Weighted clusters for the spin-1/2 Heisenberg model on the line graph of the simple cubic lattice, J = (1, 1)

Spins 1/2 sit on the infinite line graph of the simple cubic lattice (a site on each of its bonds, with two sites joined if those bonds meet). Its 3D cell has three sites (A1 to A3), and A2(0,1,0) is A2 shifted by (0,1,0) cells. Each cell's 15 bonds form two symmetry classes:
class 1, J₁ = 1: A1–A2, A1–A2(0,1,0), A1–A2(0,0,1), A1–A2(0,1,1), A1–A3, A1–A3(1,0,0), A1–A3(0,1,0), A1–A3(1,1,0), A2–A3, A2–A3(1,0,0), A2–A3(0,0,−1), A2–A3(1,0,−1) (making a connected net)
class 2, J₂ = 1: A1–A1(0,1,0), A2–A2(0,0,1), A3–A3(1,0,0) (making chains)
H = Σ J Sᵢ·Sⱼ counts each bond once, with ħ = 1. Bound the ground-state energy per site, e.

Bounds are rounded outwards (lower ones down, upper ones up), and a tiny safety margin can shift even round values. Gaps and percentages come from the printed numbers.

Let c₁, c₂ be the means of ⟨S·S⟩ over each class. Then e = 4c₁ + c₂. Adding angular momenta shows 8c₁ + 2c₂ ≥ −3/2 on a 5-site simplex (A1, A2, A3, A1(0,−1,0), A3(1,0,0)). Multiplying by 0.5 gives e ≥ −0.7500.

Any state bounds e from above. These repeat a unit along the given cell vectors, perhaps with commuting or disjoint gates on top, so that interval arithmetic can evaluate them on the infinite lattice.
optimized unit | repeated by | e ≤
three unentangled spins | (1,0,0) (0,1,0) (0,0,1) | −0.25 + 10⁻⁶
three spins with 15 commuting gates exp(−iθSᶻSᶻ), one a bond, in local axes | (1,0,0) (0,1,0) (0,0,1) | −0.4139
one 12-site cluster | (1,1,−2) (1,0,1) (0,1,1) | −0.4279
one 12-site cluster joined by three 4-site gates | (1,1,0) (1,0,−2) (1,−1,0) | −0.4836

For Anderson's cluster bound, spread one cell's total couplings, 12 for c₁ and 3 for c₂, over the matching terms in a cluster, to make an operator W. Averaged over its symmetry copies, ⟨W⟩ = 3e in the ground state, so e ≥ λ/3 for its lowest eigenvalue λ. The weights can be tuned, and other terms added with weights that cancel over equivalent places, since neither changes that average. These are six of 50 clusters tried with tuned weights, each the best trade-off of bound and simplicity in its size range, except IV, picked as a weaker contrast:
I, a 5-site simplex: A1, A2, A3, A1(0,−1,0), A3(1,0,0)
II, a 6-site simplex: A1, A2, A3, A1(0,−1,0), A2(0,0,1), A3(1,0,0)
III, A1 with its ten neighbours: A1, A1(0,1,0), A1(0,−1,0), A2, A3, A2(0,1,0), A2(0,0,1), A3(1,0,0), A3(0,1,0), A2(0,1,1), A3(1,1,0)
IV, a class-2 bond with ten of its 14 neighbours: A1, A1(0,1,0), A1(0,−1,0), A1(0,2,0), A2, A3, A2(0,0,1), A3(1,0,0), A2(0,2,0), A3(0,2,0), A2(0,2,1), A3(1,2,0)
V, A1 with its ten neighbours and two further sites: A1, A1(0,1,0), A1(0,−1,0), A1(0,2,0), A1(0,−2,0), A2, A3, A2(0,1,0), A2(0,0,1), A3(1,0,0), A3(0,1,0), A2(0,1,1), A3(1,1,0)
VI, A1 with its ten neighbours and four further sites: A1, A1(0,1,0), A1(0,−1,0), A2, A3, A2(0,1,0), A2(0,0,1), A3(1,0,0), A3(0,1,0), A2(0,1,1), A3(1,1,0), A1(1,0,0), A1(−1,0,0), A1(0,0,1), A1(0,0,−1)

The table has certified lower bounds on e, with the number of free weights in brackets. The gap is from a row's best bound to the best trial state's energy, relative to that energy's magnitude, 0.4836.
cluster | sites | bonds by class | equal weights | tuned weights | added pair terms | added four-site terms | gap | seconds
I | 5 | 8+2 | −0.7501 | −0.7501 (1) | none free | none free | 55% | <0.1
II | 6 | 12+3 | −0.7501 | none free | none free | none free | 55% | <0.1
III | 11 | 24+6 | −0.6667 | −0.6001 (3) | none free | −0.5995 (9) | 24% | 0.3
IV | 12 | 24+7 | −0.7989 | −0.7501 (4) | none free | −0.7501 (10) | 55% | 0.5
V | 13 | 24+8 | −0.8040 | −0.6001 (4) | −0.6001 (6) | −0.5995 (28) | 24% | 3
VI | 15 | 32+6 | −0.9733 | −0.6001 (4) | −0.6001 (8) | not run | 24% | 6
On III, tuned weights close 36% of the gap from −0.6667, added pair terms none and added four-site terms 0.33%. The 11 sites of III beat the 12 of IV by 0.1506.

Number the sites of III from 1 to 11. Each row's terms share its weight evenly.
for | terms | equal weight | mean in a ground state of that W | tuned weight
c₁ | 1–4, 1–5, 1–6, 1–7, 1–8, 1–9, 1–10, 1–11 | 4 | −0.097 | 7.2
c₁ | 2–6, 2–9, 2–10, 2–11, 3–4, 3–5, 3–7, 3–8 | 4 | −0.145 | 2.4
c₁ | 4–5, 4–8, 5–7, 6–9, 6–11, 7–8, 9–10, 10–11 | 4 | −0.144 | 2.4
c₂ | 1–2, 1–3 | 1 | −0.114 | 1.8
c₂ | 4–7, 5–8, 6–10, 9–11 | 2 | −0.172 | 1.2
Equal weights let c₁ be −0.145 on 2–6 but −0.097 on the equivalent 1–4. Tuning gives these two terms the weights 0.30 and 0.90, and both means become −0.116 in a mixture of the tuned W's lowest states. For total Sᶻ = 1/2, 3/2, 5/2, 7/2, 9/2, W's lowest levels are −1.8000, −1.8000, −1.8000, −1.5000, −1.2000, and no other sector goes below the least of them. With these rounded weights, interval Cholesky factorization proves W ≥ −1.8001, so e ≥ −0.6001.

The best lower bound is the table's entry for III with added four-site terms, whose certificate isn't printed. So −0.5995 ≤ e ≤ −0.4836, which is 0.2336 to 0.3495 below the unentangled state's −0.25.
uncertified mean | optimum of cluster III | best trial state | difference × coefficient in e
c₁ | −0.1224 | −0.1205 | 0.0076
c₂ | −0.1099 | −0.0017 | 0.1082
The last column adds up to 0.1158, which differs from cluster III's gap of 0.1159 owing to rounding.

Retuning cluster III, without added terms, at other values of J₂ gives these bounds, beside its uncertified means:
J₂ | e ≥ | c₁ | c₂
0.25 | −0.7376 | −0.20 | 0.25
0.5 | −0.6765 | −0.20 | 0.22
0.75 | −0.6284 | −0.19 | 0.16
1.25 | −0.6980 | −0.05 | −0.40
1.5 | −0.8046 | −0.03 | −0.45
2 | −1.0363 | −0.02 | −0.47
Used as a trial state at another J₂, the original ground state has energy e + (c₂)(J₂ − 1), which can't be below that row's bound. Since e ≤ −0.4836, J₂ = 2 gives c₂ ≥ (−1.0363 + 0.4836)/1 ≥ −0.553.